A band-filling lower bound for the Kondo lattice model on the simple hexagonal lattice at n = 1

Spin-½ electrons move on an infinite three-dimensional lattice. Each site i also has a localized spin ½, labelled i′. The bond vectors, in the lattice basis, are of two types:
  α: (1,0,0), (0,1,0), (1,1,0)
  β (between layers): (0,0,1)
Each site has eight bonds.

  H = −Σ_bonds t T_ij + Σ_sites J_K S_i·S_i′,

with T_ij = Σ_σ (c†_iσ c_jσ + h.c.), n_i = n_i↑ + n_i↓ and S_i the spin at i. Here t = 1 and J_K = 0.5. There is n = 1 electron per site, and e is the ground-state energy per site. How well does Pauli's principle for composite fermions bound e?

Bounds are rounded outwards (lower ones down, upper ones up). Gaps and percentages come from the printed numbers.

All sites are equivalent, so a ground state averaged over lattice symmetries and spin rotations has ⟨n_iσ⟩ = 1/2. Let F_i = (S_i′·σ)c_i, with σ the Pauli matrices, and y = S_i·S_i′. Summed over spin, c†F = 2y and F†F = (3/4)n_i − 2y. The mean anticommutators are 1 for c and 3/4 − 2⟨y⟩ for F, with no cross term, and ⟨y⟩ ≥ −3/4 makes the latter at most 9/4. For any μ and λ, H − (μ − 3λ/4)N is a quadratic form in (c, F), and each level ε of the hopping matrix gives it the block [[ε − μ, 0.125 + λ/2], [0.125 + λ/2, λ]]. Since 0 ≤ A†A ≤ {A, A†} for any sum A of these operators, the matching block of occupations lies between 0 and diag(1, 9/4). Its least energy f is the sum of the negative eigenvalues of that diagonal matrix times the form's block. They solve E² − τE + D = 0, with τ the product's trace and D its determinant. With both spins,
  e ≥ μ − 0.75λ + 2 avg f(ε),
where avg is the mean over the levels.

The band is ε = −2 cos k₁ − 2 cos k₂ − 2 cos k₃ − 2 cos(k₁ + k₂). Let w sum the products of t over the walks of j steps from the origin to each site. By j:
    1: 1 on (−1,−1,0), (−1,0,0), (0,−1,0), (0,0,−1), (0,0,1), (0,1,0), (1,0,0), (1,1,0). Σw² = 8.
    2: 8 on (0,0,0); 2 on 24 sites; 1 on 8 sites. Σw² = 168.
    3: 21 on 8 sites; 12 on (0,0,0); 6 on 36 sites; 3 on 36 sites; 1 on 8 sites. Σw² = 5300.
    4: 168 on (0,0,0); 84 on 6 sites; 72 on 18 sites; 48 on (0,0,−1), (0,0,1); 46 on 6 sites; 40 on (0,0,−2), (0,0,2); 24 on 24 sites; 16 on 12 sites; 12 on 54 sites; 6 on 18 sites; 4 on 36 sites; 1 on 8 sites. Σw² = 210280.
    5: 670 on 6 sites; 640 on (0,0,−1), (0,0,1); 600 on (0,0,0); 360 on 12 sites; 340 on 6 sites; 320 on 6 sites; 300 on 12 sites; 200 on 12 sites; 180 on 12 sites; 170 on 12 sites; 120 on (0,0,−2), (0,0,2); 95 on 6 sites; 80 on 24 sites; 65 on (0,0,−3), (0,0,3); 60 on 36 sites; 40 on 6 sites; 35 on 12 sites; 30 on 36 sites; 20 on 54 sites; 10 on 36 sites; 5 on 36 sites; 1 on 8 sites. Σw² = 9488808.
The moment M_j = avg ε^j is (−1)^j w at the start, and M_2j = Σw². These and longer walks give M_1 = 0, M_2 = 8, M_3 = −12, M_4 = 168, M_5 = −600, M_6 = 5300, M_7 = −27720 and M_8 = 210280.

A site's |t| add up to 8, so x = ε/8 lies in [−1, 1], and any polynomial p(x) ≤ f there gives a bound. It suffices that p ≤ 0, p ≤ τ and p² − τp + D ≥ 0, which exact root isolation confirms. The mean of x^j is M_j/8^j, shown rounded where it is long.
  μ = 0, λ = 0: τ = ε, D = −9/256, p = −5.612x² + 4x − 0.726, and 0 + 2(−0.726 − 5.612 × 0.125) gives e ≥ −2.8550.
  μ = 0.1, λ = 0: τ = ε − 0.1, D = −9/256, p = 3.71x⁴ − 0.122x³ − 7.108x² + 4.172x − 0.657, and 0.1 + 2(−0.657 − 7.108 × 0.125 − 0.122 × (−3/128) + 3.71 × 21/512) gives e ≥ −2.6810.
  μ = 0.1, λ = 0: τ = ε − 0.1, D = −9/256, p = −14.969x⁶ − 2.444x⁵ + 18.148x⁴ + 0.96x³ − 10.199x² + 4.159x − 0.503, and 0.1 + 2(−0.503 − 10.199 × 0.125 + 0.96 × (−3/128) + 18.148 × 21/512 − 2.444 × (−0.018311) − 14.969 × 0.020218) gives e ≥ −2.5279.
For the last, with each entry rounded from its exact value:
ε | τ | D | roots | f | p
−8 | −8.100 | −0.035 | −8.104, 0.004 | −8.104 | −10.198
−6 | −6.100 | −0.035 | −6.106, 0.006 | −6.106 | −6.106
−4 | −4.100 | −0.035 | −4.109, 0.009 | −4.109 | −4.276
−2 | −2.100 | −0.035 | −2.117, 0.017 | −2.117 | −2.126
0 | −0.100 | −0.035 | −0.244, 0.144 | −0.244 | −0.503
2 | 1.900 | −0.035 | −0.018, 1.918 | −0.018 | −0.021
4 | 3.900 | −0.035 | −0.009, 3.909 | −0.009 | −0.029
6 | 5.900 | −0.035 | −0.006, 5.906 | −0.006 | −0.218
8 | 7.900 | −0.035 | −0.004, 7.904 | −0.004 | −4.848

Upper bounds come from trial states. Uncorrelated sites, filled at random so as to minimize just the on-site terms, have energy −0.375. A Fermi sea among frozen local spins (a net spin of 0.02 per site) gives e ≤ −2.2659. Separate rods holding 1/2 of the bonds, in matrix-product states of bond dimension 50, give e ≤ −1.5940. A gap is the distance from a lower bound to −2.2659, relative to the energy −0.375 + 2.2659 = 1.8909 gained over the uncorrelated sites.

Higher degrees use longer walks:
highest degree allowed | μ | λ | lower bound | gap | seconds
2 | 0 | 0 | −2.8550 | 31% | 0.1
4 | 0.1 | 0 | −2.6810 | 22% | 0.1
6 | 0.1 | 0 | −2.5279 | 14% | 0.2
8 | 0.46 | 0.01 | −2.4193 | 8.1% | 0.2
12 | 0.41 | 0.01 | −2.3799 | 6.0% | 0.4
16 | 0.36 | 0.02 | −2.3584 | 4.9% | 0.9
24 | 0.35 | 0.01 | −2.3407 | 4.0% | 2

Bounding the two parts of H separately gives −2.2949 for the free band (at degree 24) and −0.375 for the on-site term, or −2.6699 together, a gap of 21%. The table's last row closes 81% of that. With λ = 0, which leaves out the identity for F†F, degree 24 gives −2.3469 in place of −2.3407.

Anderson's bound instead spreads one cell of H − μN over equivalent terms of an operator h on the sites 000 001 010 110, numbered from 1, and takes its lowest level over all particle numbers. Sites are named by position, so 100 is the site at (1,0,0). The best weights, at μ = 1.11, round to
  h = −2.45(T_13 + T_14)/2 − 0.55 T_34 − T_12 + 0.47 S_1·S_1′ + 0.03 S_2·S_2′ − 0.37 n_1 + 0.36 n_2 − 1.1(n_3 + n_4)/2.
With 0, 1, 2, … electrons the lowest levels are about 0.00, −2.80, −5.30, −5.377, −5.378, −5.378, −5.378, −3.97, −2.22. The proved minimum gives e ≥ −5.3780 + 1.11 = −4.2680. A separate certificate, not shown, has less rounded coefficients, and its own minimum over all particle numbers gives −4.2678.
Below, J_K varies, and new upper bounds are from mean-field states.
J_K | separate parts | degree 24 | cluster | upper bound
0.125 | −2.3886 | −2.2983 | −4.2440 | −2.2629
0.25 | −2.4824 | −2.3099 | −4.2509 | −2.2635
0.5 | −2.6699 | −2.3407 | −4.2678 | −2.2659
1 | −3.0449 | −2.4637 | −4.3148 | −2.2754
2 | −3.7949 | −2.8490 | −4.4640 | −2.3133
The cluster never beats the degree-24 bound here.

Result: −2.3407 ≤ e ≤ −2.2659, a gap of 4.0%. The lower bound comes from band filling at degree 24, by a separate certificate that is not shown.